Quantum bond vibrations in an acyclic C₁₃H₁₅ skeleton

In a Su–Schrieffer–Heeger model without Coulomb terms, 13 π electrons in all, each of spin ½, move on 13 carbon atoms, bonded along 1–2–3–4–5–6–7–8–9, 2–13, 3–11–12, 7–10. The one-electron matrix h has −t on each of the 12 bonds, and each t is the coordinate of its own untruncated oscillator, with the potential (t − 1)²/κ and the quantum ω. In units of an unstrained bond's hopping, κ = 0.4 and ω = 0.1. Enclose the ground energy E, counted from the free oscillators' zero-point energy.

Bounds are rounded outwards (lower ones down, upper ones up), and both terms of a bond's energy are rounded so as to lower it. The tables' gaps come from the printed numbers.

At t = 1, det(x + h) = x(x¹² − 12x¹⁰ + 52x⁸ − 100x⁶ + 86x⁴ − 28x² + 2). The occupied Hückel levels are −2.143, −1.926, −1.330, −1.144, −0.721, −0.312, 0, the last singly, which before rounding give −15.154. A Lewis structure that doubles 2–13, 3–4, 5–6, 7–10, 8–9, 11–12, at t = 1.4, gives E ≤ −6·2.4 = −14.4.

At any geometry the electrons' energy is at least −tr|X|, with X = h − μ, and tr|X| ≤ tr(A + XA⁻¹X)/2 for every matrix A > 0. That is quadratic in the t's, so H lies above a set of softened harmonic oscillators. For μ = 0 and a diagonal A, each atom adds −A/2. A bond gains −ct², with c the mean of 1/A on its two atoms, and its ground energy is −c/(1 − κc) + (ω/2)(√(1 − κc) − 1).
A = 1.8, as in McClelland's bound, gives E ≥ −13·0.9 − 12(0.7143 + 0.006) = −20.3436. Better, take A = 1.3 on the five atoms with one bond, 1.8 on the five atoms with two bonds and 2.2 on the three atoms with three bonds:
two bonds of type 1–2: c = 155/234, 1 − κc = 86/117, energy −0.9012 − 0.0072
three bonds of type 1–3: c = 175/286, 1 − κc = 108/143, energy −0.8102 − 0.0066
two bonds of type 2–2: c = 5/9, 1 − κc = 7/9, energy −0.7143 − 0.006
four bonds of type 2–3: c = 50/99, 1 − κc = 79/99, energy −0.633 − 0.0054
one bond of type 3–3: c = 5/11, 1 − κc = 9/11, energy −0.5556 − 0.0048
So E ≥ −(5·1.3 + 5·1.8 + 3·2.2)/2 − 2·0.9084 − 3·0.8168 − 2·0.7203 − 4·0.6384 − 1·0.5604 = −19.8718.

From above, relaxing the bonds to t = 1 + κp, with p the bond order, moves the levels to −2.63, −2.37, −1.69, −1.50, −1.00, −0.48, 0, at an elastic cost of 2.120. From the unrounded levels, that determinant gives E ≤ −17.246, and mixing in states with one phonon and one electron–hole pair gives E ≤ −17.269 (10 ms). The tables give upper minus lower bound relative to the upper bound's gain over Hückel, here 2.115. The choice A = |X|, with μ at the Fermi level, makes the inequality exact at one geometry, but here μ lies on the half-filled level, so |X| is singular. The first two rows are worked above, and the last bound is a separate certificate with a full matrix A.
A | E ≥ | gap
a number | −20.3436 | 145%
by number of bonds | −19.8718 | 123%
optimized (10 ms) | −17.503 | 11%

The optimized A leaves frequencies of 0.19, 0.72, 0.74, 0.76, 0.79, 0.81, 0.81, 0.85, 0.87, 0.88, 0.90, 0.90 times ω. Against the determinant it loses 0.257, 46% of that in the potential's minimum and 54% in zero-point energy, while the phonon admixture gains 0.023. Uncertified:
bonds | relaxed t | mean t in the lower bound
1–2, 2–13 | 1.26 | 1.26
2–3, 7–8 | 1.14 | 1.14
3–4 | 1.30 | 1.30
3–11 | 1.16 | 1.16
4–5 | 1.20 | 1.20
5–6 | 1.32 | 1.32
6–7 | 1.16 | 1.17
7–10 | 1.33 | 1.33
8–9 | 1.37 | 1.37
11–12 | 1.36 | 1.36

one change | range of relaxed t | E ≥, optimized A | E ≤ | gap
ω = 0.03 | as above | −17.403 | −17.253 | 7.1%
ω = 0.3 | as above | −17.764 | −17.311 | 21%
ω = 0.5 | as above | −18.004 | −17.346 | 30%
ω = 1 | as above | −18.551 | −17.415 | 50%
κ = 0.1 | 1.04 to 1.09 | −15.761 | −15.678 | 16%
κ = 0.2 | 1.07 to 1.18 | −16.342 | −16.206 | 13%
κ = 0.3 | 1.10 to 1.28 | −16.922 | −16.736 | 12%
κ = 1.2 | 1.34 to 2.15 | −22.227 | −21.631 | 9.2%
κ = 1.5 | 1.39 to 2.44 | −24.036 | −23.307 | 8.9%